How low can the energy of K₂₀ go?

380 nonrelativistic electrons move in the continuum among 20 fixed point nuclei: 20 of charge 19. All Coulomb terms are included. E is the infimum of the ground-state energy, in hartrees, over all positions of the nuclei. Bound it by hand.

Final and intermediate bounds are rounded outwards (lower ones down, upper ones up), with the constant K rounded down. Gaps come from the printed bounds.

1. The united atom. Drop every repulsion, and give a nucleus of charge Z the share Z/380 of the kinetic energy. The Hamiltonian becomes an average of bare atoms of charge 380, whose shells fill as 2, 8, 18, 32, 50, 72, 98, 100:
E ≥ −72200·(2 + 8/4 + 18/9 + 32/16 + 50/25 + 72/36 + 98/49 + 100/64) = −2247225/2 ≥ −1123620.

2. The nearest nucleus. By Baxter's inequality the whole potential energy is at least −Σ 39/dᵢ, where dᵢ is electron i's distance from the nearest nucleus. The kinetic energy at density ρ is at least K∫ρ^(5/3) (Lieb–Thirring), with K = 2.23 (Frank, Hundertmark, Jex and Nam), and Kρ^(5/3) − Wρ ≥ −cW₊^(5/2) with c = 0.4(0.6/K)^(3/2). Here c ≤ 0.0559. For W = 39/d − 39/0.37, ∫W₊^(5/2) ≤ 20·(5π²/4)·39^(5/2)·√0.37 ≤ 1426000, so
E ≥ −0.0559·1426000 − 380·39/0.37 ≥ −119770.

3. Teller's theorem. By Lieb and Oxford, Σ 1/rᵢⱼ averages at least the Hartree energy D less 1.68∫ρ^(4/3). Since 1.68ρ^(4/3) ≤ 0.16ρ^(5/3) + 0.84²ρ/0.16, that costs 0.84²·380/0.16 ≤ 1676 and leaves K = 2.07, with c ≤ 0.0625. What remains is a Thomas–Fermi functional, in which atoms never bind, so each nucleus can be treated alone. The tangent to D at a cloud that screens Z/r to W = Z/(r(1 + ar)²) costs 0.4Z²a, and ∫W^(5/2) = (35π²/32)Z^(5/2)/√a.
K, with a = 2.4: 0.4·19²·2.4 + 0.0625·(35π²/32)·19^(5/2)/√2.4 ≤ 1032
So E ≥ −20·1032 − 1676 ≥ −22320.

4. Separate atoms as the trial state. For this bound, take the filling 1s² 2p⁶ 2s² 3d⁹, which needn't be the atom's own. Average over determinants and drop exchange. By Newton's theorem each pair repels by at most ⟨1/r⟩ of its later member, so each subshell sees a point charge Z* and can be hydrogenic. Within a nodeless one there is a further factor 1 − C(4n, 2n)/16ⁿ, at most 5/8 for 1s, 0.73 for 2p and 0.78 for 3d. Some combination of hydrogenic 1s and 2s is orthogonal to the 1s already chosen, and serves as 2s with energy at most −Z*²/8.
K 1s²: Z* = 19 − 5/16 = 18.6875, energy −2·18.6875²/2 ≤ −349.2
K 2p⁶: Z* = 19 − 2 − 2.5·0.73 = 15.175, energy −6·15.175²/8 ≤ −172.7
K 2s²: Z* = 19 − 8 − 0.5 = 10.5, energy −2·10.5²/8 ≤ −27.5
K 3d⁹: Z* = 19 − 10 − 4·0.78 = 5.88, energy −9·5.88²/18 ≤ −17.2
Adding the atoms, E ≤ −20·566.6 ≤ −11330.

Result: −22320 ≤ E ≤ −11330. Relative to the trial state's total binding, 11330, the gaps are 9817% (united atom), 957% (Baxter and Lieb–Thirring) and 97.0% (Teller).